Random springs in a harmonic triangular bilayer: the zero-point energy

Atoms of mass 1 on the infinite triangular bilayer (one layer directly above the other) have one displacement x each. A site has 6 in-plane bonds and 1 interlayer bond. A bond costs ½K(x_i − x_j)², with K = 1 (in-plane) and 1 (interlayer). Independently, with probability 1/3, each bond has its stiffness multiplied by 1/9.
Bound the quantum ground-state energy per atom, e, with ħ = 1.

Bounds and ranges, including those in percent, are rounded outwards (lower ends down, upper ends up). Gaps and other percentages come from the printed bounds.

Let ξ = 1 or 1/9 be the factor on a bond's stiffness, so that ξ_k = ⟨ξᵏ⟩ = 19/27, 163/243, 1459/2187, 13123/19683, 118099/177147. With D the force-constant matrix in mass-weighted coordinates, e = ½ tr √D per atom. This is 1.28933 to 1.28935 if every ξ = 1, and 0.42977 to 0.42979 if every ξ = 1/9. It is jointly concave in the ξ's and, as a trace norm, jointly convex in their square roots. By Jensen's inequality, the uniform crystal with ξ = 19/27 gives e ≤ 1.0816, and that with ξ = 49/81 = ⟨√ξ⟩² gives e ≥ 1.0028. The latter is also the energy of two pure domains, up to rounding.

At most μ₀ = 1 mode per atom can have ω > 0. The moments μ_k = tr Dᵏ per atom are sums over closed walks on the springs. Staying on one has the weight K(1/m_i + 1/m_j), and stepping to another at the same atom ±K/m. Using one bond j times brings a factor ξ_j:
μ₁ = 7ξ₁ = 133/27
μ₂ = 14ξ₂ + 42ξ₁² = 7336/243
μ₃ = 28ξ₃ + 252ξ₁ξ₂ + 198ξ₁³ = 451898/2187
μ₄ = 56ξ₄ + 672ξ₁ξ₃ + 378ξ₂² + 2508ξ₁²ξ₂ + 636ξ₁⁴ ≈ 1511.937
μ₅ = 112ξ₅ + 1680ξ₁ξ₄ + 2100ξ₂ξ₃ + 8580ξ₁²ξ₃ + 9570ξ₁ξ₂² + 16260ξ₁³ξ₂ + 600ξ₁⁵ ≈ 11571.55

Now 2e sums ω over the modes, and μ_k sums ω²ᵏ. By Hölder's inequality, e ≤ ½√(μ₀μ₁) ≤ 1.1098 and e ≥ ½√(μ₁³/μ₂) ≥ 0.9948. Polynomials that are nonnegative for ω ≥ 0 and have no odd power beyond ω, summed over the modes, do better:
(ω − 1.5)²(ω − 2.5)²(ω² + 8ω + 19.75) = ω⁶ − 20.75ω⁴ + 238.1875ω² − 480ω + 277.734375 ≥ 0, so 960e ≤ 277.734375μ₀ + 238.1875μ₁ − 20.75μ₂ + μ₃, or e ≤ 1.0742.
ω(ω − 2)²(ω − 3)²(31ω³ + 310ω² + 1111ω + 1500) = 31ω⁸ − 842ω⁶ + 8623ω⁴ − 50004ω² + 54000ω ≥ 0, so 108000e ≥ 50004μ₁ − 8623μ₂ + 842μ₃ − 31μ₄, or e ≥ 1.0472.

Such polynomials with n double roots need the moments up to μ_2n, and the best roots are Gauss nodes. The moments are exact, from an expansion in the fluctuations of ξ with the listed number of terms.
n | μ_2n/μ_(2n−1) | terms | e ≥ | e ≤ | gap/upper bound | seconds from n − 1 to n
2 | 7.32 | 307 | 1.0500 | 1.0726 | 2.1% | 0.003
3 | 7.91 | 4140 | 1.0607 | 1.0684 | 0.72% | 0.01
4 | 8.27 | 53209 | 1.0638 | 1.0673 | 0.33% | 0.1
5 | 8.51 | 668768 | 1.06495 | 1.06683 | 0.18% | 3
In all, 1.06495 ≤ e ≤ 1.06683.

The random mixture lies 6.1% to 6.4% above two pure domains. At other probabilities, with n = 4:
probability | μ₁ | μ₂ | e ≥ | e ≤ | excess over domains
0.1 | 287/45 | 47.482 | 1.22455 | 1.22724 | 1.7% to 2.0%
0.25 | 49/9 | 2912/81 | 1.1237 | 1.1269 | 4.5% to 4.9%
0.5 | 35/9 | 1624/81 | 0.9335 | 0.9380 | 8.6% to 9.2%
0.75 | 7/3 | 224/27 | 0.7045 | 0.7109 | 9.2% to 10.3%
0.9 | 1.4 | 728/225 | 0.5437 | 0.5500 | 5.4% to 6.7%